H beside a point charge of −0.25 at a separation of 2.5, lowest π state: a two-sided bound from Temple's inequality, and the terms that raise the lower bound

An electron moves around two fixed point charges on the z axis: A, of charge 1, at z = −1.25, and B, of charge −0.25, at z = 1.25. Its distances are a from A and b from B. E is the lowest level with angular momentum 1 about the z axis. In atomic units, without the constant Coulomb energy between A and B,
  H = −∇²/2 + V, with V = 1/(4b) − 1/a.
The task is to bound E from both sides, without a basis set. Proved bounds are rounded outwards at each step, starting from unrounded values. The window and the final percentages come from the printed energies, and a number after “at most” is rounded up.

The configurations are |a − b| ≤ 2.5 ≤ a + b. Let c = (a² + b² − 6.25)/(2ab), the cosine of the angle between the directions to A and B. The lowest state is unique and has no nodes beyond those that its symmetry forces, so it is χ times a function of a and b, where χ = x + iy. As ∇²χ = 0, ∇²(χf) = χΔf, where Δf = ∇²f + 2∇χ·∇f/χ. Then
  |∇a|² = 1, |∇b|² = 1, ∇a·∇b = c, Δa = 4/a, Δb = 4/b.

Let E₁ be the next level among states of this form, or the start of their continuum if there is none. On these states (H − E)(H − E₁) ≥ 0, as no level lies between. For a trial state with mean ⟨H⟩ < E₁ and variance σ² = ⟨H²⟩ − ⟨H⟩², that gives
  ⟨H⟩ − σ²/(E₁ − ⟨H⟩) ≤ E ≤ ⟨H⟩ (Temple's inequality).
E₁ may be replaced by a proved lower bound that is still above ⟨H⟩, but not by a variational estimate, which is too high. So first bound E₁ from below.

Leaving out the nonnegative term 1/(4b) can only lower each level. What is left is K = −∇²/2 − 1/a. This is hydrogen-like, with levels −1/(2n²), and among all states with this angular momentum about the axis there is one with n = 2 below those with n = 3. This proves E₁ ≥ −1/18 ≥ −0.0556.

So use E₁ ≥ −0.0556. Now take ψ = χP exp(−S). For any function g,
  H(χg exp(−S)) = χ(Wg + ∇S·∇g − Δg/2) exp(−S), with W = V + ΔS/2 − |∇S|²/2.
The variance is the mean square of Hψ/ψ − ⟨H⟩, the deviation of the local energy. Each round shows how much of it lies in a few regions, but chooses its term by scanning a fixed list of 16 terms for P and 3 for S, with S limited to three terms in all. A constant in a denominator is tried at two values, and the better is used. Terms are ranked by the lower bound that they give. The best term, one of the next four, the one with the lowest ⟨H⟩ and a few drawn at random are shortlisted and optimized more thoroughly, and the best of them is kept. A large variational calculation, which is no part of the proof, is done first to set the regions and the constants, to measure gains and to judge when to stop.
The tables below are only computed. Those of the shortlists use unrounded values, and leave out near-ties with the best. For each state that is kept, P is optimized again after S is rounded, and ⟨H⟩ and σ² are enclosed by quadrature with rigorous error bounds.

Start with S = 0.504a − 0.095b and P = 1. The local energy is
  W = 0.008/a + 0.06/b − 0.1315205 + 0.04788c,
so its mean and variance follow from those of its terms, which are shown rounded:
  term | mean | covariances with the terms so far
  1/a | 0.209537 | 0.0154170
  1/b | 0.1777777 | 0.0077915, 0.00729385
  c | 0.893959 | −0.0123441, −0.0096462, 0.0168046
Then ⟨H⟩ ≈ −0.0763748 and σ² ≤ 8.37×10⁻⁶. Temple's correction is at most 8.37×10⁻⁶/0.0207 ≤ 4.05×10⁻⁴, which proves −0.076780 ≤ E ≤ −0.076374.

Round 1. Of four regions, which may overlap, those with the most variance are:
  region | probability | share of σ² | mean deviation there
  a < 2.5 | 6% | 48% | −0.0021
  a > 10 | 9% | 7% | −0.0025
  c < 0.7 | 6% | 48% | −0.0037
With S = αa + βb, some shortlisted terms for P have these values of ∇S·∇g − Δg/2:
  g = a(a − b)²: 4a²/b − 14a − 2b²/a + 10b + 4ac − 2bc + 3αa² − 4αab + αb² − 2βa² + 2βab − 2αa²c + 2αabc + 3βa²c − 4βabc + βb²c
  g = 1/(10 + b): 2/(b(10 + b)²) − β/(10 + b)² − αc/(10 + b)² − 1/(10 + b)³
  g = a²: −5 + 2αa + 2βac
  g = ab: −2a/b − 2b/a − c + αb + βa + αac + βbc
With all the parameters optimized again for each shortlisted term:
  term | its coefficient | ⟨H⟩ | σ² | lower bound
  a(a − b)² in P | −0.0013 | −0.0763725 | 6.11×10⁻⁶ | −0.076667
  (a − b)² in S | 0.0047 | −0.0763741 | 3.91×10⁻⁶ | −0.076562
  1/(10 + b) in P | 5.1 | −0.0763957 | 6.79×10⁻⁶ | −0.076722
  a² in P | 0.0013 | −0.0763907 | 6.37×10⁻⁶ | −0.076697
  ab in P | 0.0023 | −0.0763853 | 4.86×10⁻⁶ | −0.076619
Keep (a − b)² in S, although 1/(10 + b) in P gives a lower ⟨H⟩. Rounded, S = 0.512a − 0.101b + 0.005(a − b)² and P = 1.
Then ⟨H⟩ ≈ −0.0763723 and σ² ≤ 3.98×10⁻⁶. Temple's correction is at most 3.98×10⁻⁶/0.0207 ≤ 1.93×10⁻⁴, which proves −0.076566 ≤ E ≤ −0.076372.

Round 2. Of four regions, which may overlap, those with the most variance are:
  region | probability | share of σ² | mean deviation there
  a < 2.5 | 6% | 40% | −0.0008
  a > 10 | 8% | 19% | −0.0030
  c < 0.7 | 6% | 38% | −0.0011
With S = αa + βb + γ(a − b)², some shortlisted terms for P have these values of ∇S·∇g − Δg/2:
  g = a: −2/a + α + 2γ(1 − c)(a − b) + βc
  g = 1/(10 + a): 2/(a(10 + a)²) − α/(10 + a)² + 2γ(a − b)(c − 1)/(10 + a)² − βc/(10 + a)² − 1/(10 + a)³
  g = 1/(a + b): 2/(a(a + b)²) + 2/(b(a + b)²) − α(1 + c)/(a + b)² − β(1 + c)/(a + b)² − 2(1 + c)/(a + b)³
  g = (a − b)⁴: −8(a − b)³/a + 8(a − b)³/b + 12(a − b)²(c − 1) + 4α(1 − c)(a − b)³ + 4β(a − b)³(c − 1) + 16γ(1 − c)(a − b)⁴
  g = b²: −5 + 2βb + 4γb(a − b)(c − 1) + 2αbc
  g = (a + b)²: −4(a + b)/a − 4(a + b)/b − 2(1 + c) + 2α(1 + c)(a + b) + 2β(1 + c)(a + b)
With all the parameters optimized again for each shortlisted term:
  term | its coefficient | ⟨H⟩ | σ² | lower bound
  a in P | no gain (meaning under about 1% of what is left to gain)
  1/(10 + a) in P | 7.8 | −0.07640306 | 7.43×10⁻⁷ | −0.0764388
  1/(a + b) in P | 0.14 | −0.07640128 | 7.10×10⁻⁷ | −0.0764354
  (a − b)⁴ in P | no gain
  b² in P | 0.0017 | −0.07639979 | 1.17×10⁻⁶ | −0.0764559
  (a + b)² in P | 0.00047 | −0.07640139 | 8.74×10⁻⁷ | −0.0764434
  a(a − b)² in P | −0.00029 | −0.07637418 | 3.83×10⁻⁶ | −0.076559
Keep 1/(a + b) in P, although 1/(10 + a) in P gives a lower ⟨H⟩. Rounded, S = 0.508a − 0.1045b + 0.005(a − b)² and P = 1 + 0.14/(a + b).
Then ⟨H⟩ ≈ −0.07640158 and σ² ≤ 7.11×10⁻⁷. Temple's correction is at most 7.11×10⁻⁷/0.0208 ≤ 3.42×10⁻⁵, which proves −0.0764358 ≤ E ≤ −0.0764015.

Round 3. Of four regions, which may overlap, those with the most variance are:
  region | probability | share of σ² | mean deviation there
  a < 2.5 | 6% | 35% | −0.0008
  a > 10 | 9% | 24% | −0.0013
  c < 0.7 | 6% | 34% | −0.0008
With S = αa + βb + γ(a − b)², some shortlisted terms for P have these values of ∇S·∇g − Δg/2:
  g = (a + b)³: −6(a + b)²/a − 6(a + b)²/b − 6(1 + c)(a + b) + 3α(1 + c)(a + b)² + 3β(1 + c)(a + b)²
  g = 1/(10 + b)³: 6/(b(10 + b)⁴) − 3β/(10 + b)⁴ + 6γ(1 − c)(a − b)/(10 + b)⁴ − 3αc/(10 + b)⁴ − 6/(10 + b)⁵
With all the parameters optimized again for each shortlisted term:
  term | its coefficient | ⟨H⟩ | σ² | lower bound
  (a + b)³ in P | 0.0000036 | −0.07640581 | 3.73×10⁻⁷ | −0.0764238
  1/(10 + a) in P | 3.2 | −0.07640606 | 2.54×10⁻⁷ | −0.0764183
  (a + b)² in P | 0.00022 | −0.07640650 | 2.04×10⁻⁷ | −0.0764163
  1/(10 + b)³ in P | 76 | −0.07640457 | 4.34×10⁻⁷ | −0.0764254
  b(a − b)² in P | 0.00019 | −0.07640115 | 6.84×10⁻⁷ | −0.0764340
Keep (a + b)² in P. Rounded, S = 0.513a − 0.1b + 0.005(a − b)² and P = 1 + 0.086/(a + b) + 0.00023(a + b)².
Then ⟨H⟩ ≈ −0.07640638 and σ² ≤ 2.10×10⁻⁷. Temple's correction is at most 2.10×10⁻⁷/0.0208 ≤ 1.01×10⁻⁵, which proves −0.0764165 ≤ E ≤ −0.0764063.

Round 4. Of four regions, which may overlap, those with the most variance are:
  region | probability | share of σ² | mean deviation there
  a < 2.5 | 6% | 36% | −0.0001
  a > 10 | 10% | 21% | 0.00048
  c < 0.7 | 6% | 33% | −0.0002
With S = αa + βb + γ(a − b)², some shortlisted terms for P have these values of ∇S·∇g − Δg/2:
  g = 1/(3 + a): 2/(a(3 + a)²) − α/(3 + a)² + 2γ(a − b)(c − 1)/(3 + a)² − βc/(3 + a)² − 1/(3 + a)³
With all the parameters optimized again for each shortlisted term:
  term | its coefficient | ⟨H⟩ | σ² | lower bound
  1/(3 + a) in P | 0.055 | −0.07640660 | 1.88×10⁻⁷ | −0.0764156
  (a + b)³ in P | −0.0000056 | −0.07640716 | 1.27×10⁻⁷ | −0.0764133
  b(a − b)² in P | 0.00020 | −0.07640638 | 1.77×10⁻⁷ | −0.0764149
  (a − b)/(a + b) in P | no gain
  (a − b)⁴ in P | 0.000063 | −0.07640654 | 1.85×10⁻⁷ | −0.0764154
Keep (a + b)³ in P. Rounded, S = 0.516a − 0.097b + 0.0049(a − b)² and P = 1 + 0.065/(a + b) + 0.00048(a + b)² − 0.000006(a + b)³.
Then ⟨H⟩ ≈ −0.076407103 and σ² ≤ 1.29×10⁻⁷. Temple's correction is at most 1.29×10⁻⁷/0.0208 ≤ 6.21×10⁻⁶, which proves −0.07641332 ≤ E ≤ −0.07640710.

Round 5. Of four regions, which may overlap, those with the most variance are:
  region | probability | share of σ² | mean deviation there
  a < 2.5 | 6% | 39% | within ±0.000005
  b < 1 | under 0.5% | 12% | 0.0048
  c < 0.7 | 6% | 41% | −0.00012
With S = αa + βb + γ(a − b)², some shortlisted terms for P have these values of ∇S·∇g − Δg/2:
  g = b: −2/b + β + 2γ(a − b)(c − 1) + αc
  g = ab: −2a/b − 2b/a − c + αb + βa + 2γa(a − b)(c − 1) + 2γb(1 − c)(a − b) + αac + βbc
  g = a²: −5 + 2αa + 4γa(1 − c)(a − b) + 2βac
With all the parameters optimized again for each shortlisted term:
  term | its coefficient | ⟨H⟩ | σ² | lower bound
  b(a − b)² in P | 0.00020 | −0.07640703 | 1.00×10⁻⁷ | −0.0764118
  b in P | 0.015 | −0.07640716 | 1.22×10⁻⁷ | −0.0764130
  ab in P | no gain
  (a − b)⁴ in P | 0.000064 | −0.07640718 | 1.08×10⁻⁷ | −0.0764124
  b² in P | no gain
  a² in P | no gain
Keep b(a − b)² in P, although (a − b)⁴ in P gives a lower ⟨H⟩. Rounded, S = 0.516a − 0.097b + 0.0055(a − b)² and P = 1 + 0.07/(a + b) + 0.00047(a + b)² − 0.0000056(a + b)³ + 0.0002b(a − b)².
Then ⟨H⟩ ≈ −0.076407015 and σ² ≤ 1.03×10⁻⁷. Temple's correction is at most 1.03×10⁻⁷/0.0208 ≤ 4.96×10⁻⁶, which proves −0.07641198 ≤ E ≤ −0.07640701.

Round 6. Of four regions, which may overlap, those with the most variance are:
  region | probability | share of σ² | mean deviation there
  a < 2.5 | 6% | 37% | 0.00011
  a > 10 | 9% | 10% | 0.00009
  c < 0.7 | 6% | 34% | −0.00002
With all the parameters optimized again for each shortlisted term:
  term | its coefficient | ⟨H⟩ | σ² | lower bound
  1/(3 + a) in P | 0.073 | −0.076407078 | 7.85×10⁻⁸ | −0.07641085
  a(a − b)² in P | −0.00032 | −0.076407255 | 3.09×10⁻⁸ | −0.07640874
Keep a(a − b)² in P. Rounded, S = 0.515a − 0.0964b + 0.0054(a − b)² and P = 1 + 0.067/(a + b) + 0.00046(a + b)² − 0.0000055(a + b)³ + 0.00034b(a − b)² − 0.0003a(a − b)².
Then ⟨H⟩ ≈ −0.076407259 and σ² ≤ 3.16×10⁻⁸. Temple's correction is at most 3.16×10⁻⁸/0.0208 ≤ 1.52×10⁻⁶, which proves −0.07640878 ≤ E ≤ −0.07640725.
In one more round, the best term closes less than a fifth of the gap from the last table's best bound to the large calculation's E, so stop here.

The window is 1.5×10⁻⁶ wide, at most 2.1×10⁻⁵ of the binding energy below the continuum for this symmetry at 0. The large variational calculation gives E ≈ −0.07640742 and E₁ ≤ −0.0325 (computed). So 89% of the window lies below E, and a better bound on E₁ could cut Temple's correction by at most 53%.